He⁺ in an anisotropic trap, m = 1: a two-sided bound from Temple's inequality, and the terms that raise the lower bound

An electron moves at distance r from a charge 2 fixed at the origin, and at distance ρ from the z axis. A harmonic trap centred on the origin has frequency 0.15 along z and 0.5 across. E is the lowest level with angular momentum 1 about the z axis. In atomic units
  H = −∇²/2 + V, with V = −2/r + ρ²/8 + 9z²/800.
The task is to bound E from both sides, without a basis set. Proved bounds are rounded outwards at each step, starting from unrounded values. The window and the final percentages come from the printed energies, and a number after “at most” is rounded up.

The configurations are 0 ≤ ρ ≤ r, and V = −2/r + 9r²/800 + 91ρ²/800. The lowest state is unique and has no nodes beyond those that its symmetry forces, so it is χ times a function of r and ρ, where χ = x + iy. As ∇²χ = 0, ∇²(χf) = χΔf, where Δf = ∇²f + 2∇χ·∇f/χ. Then
  |∇r|² = 1, |∇ρ|² = 1, ∇r·∇ρ = ρ/r, Δr = 4/r, Δρ = 3/ρ.

Let E₁ be the next level among states of this form, or the start of their continuum if there is none. On these states (H − E)(H − E₁) ≥ 0, as no level lies between. For a trial state with mean ⟨H⟩ < E₁ and variance σ² = ⟨H²⟩ − ⟨H⟩², that gives
  ⟨H⟩ − σ²/(E₁ − ⟨H⟩) ≤ E ≤ ⟨H⟩ (Temple's inequality).
E₁ may be replaced by a proved lower bound that is still above ⟨H⟩, but not by a variational estimate, which is too high. So first bound E₁ from below.

Share the kinetic energy between K = −κ∇²/2 − 2/r and L = −η²∇²/2 + ρ²/8 + 9z²/800, with κ + η² = 1.
Take K first. This is hydrogen-like, with levels −2/(κn²), and among all states with this symmetry there is one with n = 2 below those with n = 3. So its two lowest levels are at least K₀ = −1/(2κ) and K₁ = −2/(9κ).
Now take L. This is an oscillator with frequencies 0.5η across the axis and 0.15η along it. So its two lowest levels are at least L₀ = 1.075η and L₁ = 1.375η.
By Weyl's inequality, E₁ is at least K₁ + L₀ and at least K₀ + L₁. Scan η from 0 to 0.95 in steps of 0.05. Some of the results, including the best, are:
  η | K₁ + L₀ | K₀ + L₁
  0 | −0.223 | −0.500
  0.3 | 0.078 | −0.137
  0.6 | 0.297 | 0.043
  0.9 | −0.203 | −1.395
  0.7 | 0.316 | −0.018
The best is η = 0.7, which proves E₁ ≥ 0.316.

So use E₁ ≥ 0.316. Now take ψ = χP exp(−S). For any function g,
  H(χg exp(−S)) = χ(Wg + ∇S·∇g − Δg/2) exp(−S), with W = V + ΔS/2 − |∇S|²/2.
The variance is the mean square of Hψ/ψ − ⟨H⟩, the deviation of the local energy. Each round shows how much of it lies in a few regions, but chooses its term by scanning a fixed list of 19 terms for P and 3 for S, with S limited to three terms in all. A constant in a denominator is tried at two values, and the better is used. Terms are ranked by the lower bound that they give. The best term, one of the next four, the one with the lowest ⟨H⟩ and a few drawn at random are shortlisted and optimized more thoroughly, and the best of them is kept. A large variational calculation, which is no part of the proof, is done first to set the regions and the constants, to measure gains and to judge when to stop.
The tables below are only computed. Those of the shortlists use unrounded values, and leave out near-ties with the best. For each state that is kept, P is optimized again after S is rounded, and ⟨H⟩ and σ² are enclosed by quadrature with rigorous error bounds.

Start with S = 1.4r and P = 1. The local energy is
  W = 0.8/r − 0.98 + 0.01125r² + 0.11375ρ²,
so its mean and variance follow from those of its terms, which are shown rounded:
  term | mean | covariances with the terms so far
  1/r | 0.70000 | 0.1633
  r² | 3.8265 | −0.893, 12.69
  ρ² | 3.0612 | −0.714, 10.15, 9.371
Then ⟨H⟩ ≈ −0.0287 and σ² ≤ 0.108. Temple's correction is at most 0.108/0.344 ≤ 0.314, which proves −0.343 ≤ E ≤ −0.028.

Round 1. Of four regions, which may overlap, those with the most variance are:
  region | probability | share of σ² | mean deviation there
  r > 2.5 | 17% | 51% | 0.33
  ρ < 0.8 | 14% | 33% | 0.22
  ρ > 2.5 | 12% | 50% | 0.52
With S = αr, some shortlisted terms for P have these values of ∇S·∇g − Δg/2:
  g = 1/(2 + r²): 5/(2 + r²)² − 2αr/(2 + r²)² − 4r²/(2 + r²)³
  g = 1/(3 + r): 2/(r(3 + r)²) − α/(3 + r)² − 1/(3 + r)³
  g = ρ²/r: −4/r + 3ρ²/r³ + αρ²/r²
With all the parameters optimized again for each shortlisted term:
  term | its coefficient | ⟨H⟩ | σ² | lower bound
  1/(2 + r²) in P | −1.3 | −0.06096 | 0.0276 | −0.1341
  1/(3 + r) in P | −2.4 | −0.05536 | 0.0357 | −0.1515
  ρ² in S | 0.14 | −0.06626 | 0.00793 | −0.0870
  ρ²/r in P | −0.18 | −0.04591 | 0.0646 | −0.225
Keep ρ² in S. Rounded, S = r + 0.14ρ² and P = 1.
Then ⟨H⟩ ≈ −0.06552 and σ² ≤ 0.00827. Temple's correction is at most 0.00827/0.381 ≤ 0.0218, which proves −0.0874 ≤ E ≤ −0.0655.

Round 2. Of four regions, which may overlap, those with the most variance are:
  region | probability | share of σ² | mean deviation there
  r > 2.5 | 16% | 57% | 0.13
  ρ < 0.8 | 13% | 7% | 0.042
  ρ > 2.5 | 7% | 27% | 0.12
With S = αr + βρ², some shortlisted terms for P have these values of ∇S·∇g − Δg/2:
  g = ρ⁴/(3 + r)²: −12ρ²/(3 + r)² + 4αρ⁴/(r(3 + r)²) + 8βρ⁴/(3 + r)² + 12ρ⁴/(r(3 + r)³) − 2αρ⁴/(3 + r)³ − 4βρ⁶/(r(3 + r)³) − 3ρ⁴/(3 + r)⁴
  g = ρ⁶/r⁴: −24ρ⁴/r⁴ + 22ρ⁶/r⁶ + 2αρ⁶/r⁵ + 12βρ⁶/r⁴ − 8βρ⁸/r⁶
With all the parameters optimized again for each shortlisted term:
  term | its coefficient | ⟨H⟩ | σ² | lower bound
  ρ⁴/(3 + r)² in P | −0.088 | −0.067592 | 0.00605 | −0.08336
  ρ⁶/r⁴ in P | 0.020 | −0.067780 | 0.00682 | −0.0856
  r² − ρ² in S | 0.076 | −0.073196 | 8.58×10⁻⁴ | −0.07540
Keep r² − ρ² in S. Rounded, S = 0.94r + 0.162ρ² + 0.075(r² − ρ²) and P = 1.
Then ⟨H⟩ ≈ −0.073196 and σ² ≤ 8.61×10⁻⁴. Temple's correction is at most 8.61×10⁻⁴/0.389 ≤ 0.00222, which proves −0.07542 ≤ E ≤ −0.07319.

Round 3. Of four regions, which may overlap, those with the most variance are:
  region | probability | share of σ² | mean deviation there
  r > 2.5 | 11% | 41% | 0.006
  ρ < 0.8 | 14% | 35% | 0.024
  ρ > 2.5 | 6% | 29% | 0.042
With S = αr + βρ² + γ(r² − ρ²), some shortlisted terms for P have these values of ∇S·∇g − Δg/2:
  g = ρ⁴/r³: −12ρ²/r³ + 12ρ⁴/r⁵ + αρ⁴/r⁴ + 8βρ⁴/r³ − 6βρ⁶/r⁵ − 6γρ⁴/r³ + 6γρ⁶/r⁵
  g = 1/(1 + r): 2/(r(1 + r)²) − α/(1 + r)² − 2βρ²/(r(1 + r)²) − 2γr/(1 + r)² + 2γρ²/(r(1 + r)²) − 1/(1 + r)³
With all the parameters optimized again for each shortlisted term:
  term | its coefficient | ⟨H⟩ | σ² | lower bound
  ρ⁴/r³ in P | 0.014 | −0.0733021 | 6.87×10⁻⁴ | −0.07507
  ρ²/(5 + r²) in P | 0.32 | −0.0734806 | 1.07×10⁻⁴ | −0.073755
  1/(1 + r) in P | 0.30 | −0.0732584 | 4.88×10⁻⁴ | −0.074511
  ρ²/(3 + r) in P | 0.29 | −0.0734915 | 7.69×10⁻⁵ | −0.073689
Keep ρ²/(3 + r) in P. Rounded, S = 0.995r + 0.188ρ² + 0.051(r² − ρ²) and P = 1 + 0.29ρ²/(3 + r).
Then ⟨H⟩ ≈ −0.0734905 and σ² ≤ 7.76×10⁻⁵. Temple's correction is at most 7.76×10⁻⁵/0.389 ≤ 2.00×10⁻⁴, which proves −0.073691 ≤ E ≤ −0.073490.

Round 4. Of four regions, which may overlap, those with the most variance are:
  region | probability | share of σ² | mean deviation there
  r > 2.5 | 12% | 55% | 0.003
  ρ < 0.8 | 13% | 14% | −0.0024
  ρ > 2.5 | 5% | 40% | 0.005
With S = αr + βρ² + γ(r² − ρ²), some shortlisted terms for P have these values of ∇S·∇g − Δg/2:
  g = ρ²/r: −4/r + 3ρ²/r³ + αρ²/r² + 4βρ²/r − 2βρ⁴/r³ − 2γρ²/r + 2γρ⁴/r³
  g = r² − ρ²: −1 + 2αr − 2αρ²/r + 4γr² − 4γρ²
  g = r²ρ²: −4r² − 9ρ² + 4αrρ² + 4βr²ρ² + 4βρ⁴ + 4γr²ρ² − 4γρ⁴
  g = rρ²: −4r − 4ρ²/r + 3αρ² + 4βrρ² + 2βρ⁴/r + 2γrρ² − 2γρ⁴/r
With all the parameters optimized again for each shortlisted term:
  term | its coefficient | ⟨H⟩ | σ² | lower bound
  ρ²/r in P | −0.0097 | −0.07349756 | 6.22×10⁻⁵ | −0.073657
  r² − ρ² in P | 0.038 | −0.07351082 | 2.89×10⁻⁵ | −0.0735850
  r²ρ² in P | −0.00093 | −0.07351597 | 1.75×10⁻⁵ | −0.0735609
  ρ²/(2 + r²) in P | −0.050 | −0.07350059 | 5.31×10⁻⁵ | −0.073637
  rρ² in P | −0.0067 | −0.07351883 | 1.11×10⁻⁵ | −0.0735474
Keep rρ² in P. Rounded, S = 0.999r + 0.159ρ² + 0.048(r² − ρ²) and P = 1 + 0.202ρ²/(3 + r) − 0.0067rρ².
Then ⟨H⟩ ≈ −0.07351878 and σ² ≤ 1.12×10⁻⁵. Temple's correction is at most 1.12×10⁻⁵/0.389 ≤ 2.88×10⁻⁵, which proves −0.0735476 ≤ E ≤ −0.0735187.

Round 5. Of four regions, which may overlap, those with the most variance are:
  region | probability | share of σ² | mean deviation there
  r > 2.5 | 12% | 53% | 0.0021
  ρ < 0.8 | 13% | 18% | −0.0013
  ρ > 2.5 | 5% | 33% | 0.0023
With S = αr + βρ² + γ(r² − ρ²), some shortlisted terms for P have these values of ∇S·∇g − Δg/2:
  g = rρ⁴: −12rρ² − 6ρ⁴/r + 5αρ⁴ + 8βrρ⁴ + 2βρ⁶/r + 2γrρ⁴ − 2γρ⁶/r
  g = 1/(3 + r): 2/(r(3 + r)²) − α/(3 + r)² − 2βρ²/(r(3 + r)²) − 2γr/(3 + r)² + 2γρ²/(r(3 + r)²) − 1/(3 + r)³
  g = r²: −5 + 2αr + 4βρ² + 4γr² − 4γρ²
With all the parameters optimized again for each shortlisted term:
  term | its coefficient | ⟨H⟩ | σ² | lower bound
  ρ²/(1 + r) in P | −0.031 | −0.07351919 | 8.81×10⁻⁶ | −0.0735418
  rρ⁴ in P | 0.00012 | −0.07352099 | 4.36×10⁻⁶ | −0.0735322
  1/(3 + r) in P | 0.38 | −0.07351890 | 8.38×10⁻⁶ | −0.0735404
  ρ⁴/(1 + r)² in P | 0.011 | −0.07352168 | 2.55×10⁻⁶ | −0.0735282
  ρ²/r in P | −0.0037 | −0.07351922 | 9.47×10⁻⁶ | −0.0735435
  r² in P | 0.023 | −0.07352005 | 4.81×10⁻⁶ | −0.0735324
Keep ρ⁴/(1 + r)² in P. Rounded, S = 1.0005r + 0.166ρ² + 0.046(r² − ρ²) and P = 1 + 0.227ρ²/(3 + r) − 0.0072rρ² + 0.011ρ⁴/(1 + r)².
Then ⟨H⟩ ≈ −0.073521709 and σ² ≤ 2.54×10⁻⁶. Temple's correction is at most 2.54×10⁻⁶/0.389 ≤ 6.53×10⁻⁶, which proves −0.07352824 ≤ E ≤ −0.07352170.

Round 6. Of four regions, which may overlap, those with the most variance are:
  region | probability | share of σ² | mean deviation there
  r > 2.5 | 12% | 48% | 0.0012
  ρ < 0.8 | 13% | 11% | −0.0003
  ρ > 2.5 | 5% | 40% | 0.0015
With all the parameters optimized again for each shortlisted term:
  term | its coefficient | ⟨H⟩ | σ² | lower bound
  ρ⁴/r³ in P | −0.0014 | −0.073522006 | 1.58×10⁻⁶ | −0.07352606
  ρ²/(2 + r²) in P | −0.020 | −0.073522288 | 7.07×10⁻⁷ | −0.07352410
  1/(3 + r) in P | 0.27 | −0.073522124 | 1.10×10⁻⁶ | −0.07352495
  ρ²/(1 + r) in P | −0.025 | −0.073522226 | 9.61×10⁻⁷ | −0.07352469
  r² in P | 0.017 | −0.073522212 | 7.89×10⁻⁷ | −0.07352424
Keep ρ²/(2 + r²) in P. Rounded, S = 0.999r + 0.173ρ² + 0.0469(r² − ρ²) and P = 1 + 0.274ρ²/(3 + r) − 0.0068rρ² + 0.0123ρ⁴/(1 + r)² − 0.0204ρ²/(2 + r²).
Then ⟨H⟩ ≈ −0.073522293 and σ² ≤ 7.12×10⁻⁷. Temple's correction is at most 7.12×10⁻⁷/0.389 ≤ 1.84×10⁻⁶, which proves −0.07352414 ≤ E ≤ −0.07352229.
Only six rounds were planned, so stop here.

The window is 1.9×10⁻⁶ wide. The large variational calculation gives E ≈ −0.07352245 and E₁ ≤ 0.753 (computed). So 91% of the window lies below E, and a better bound on E₁ could cut Temple's correction by at most 53%.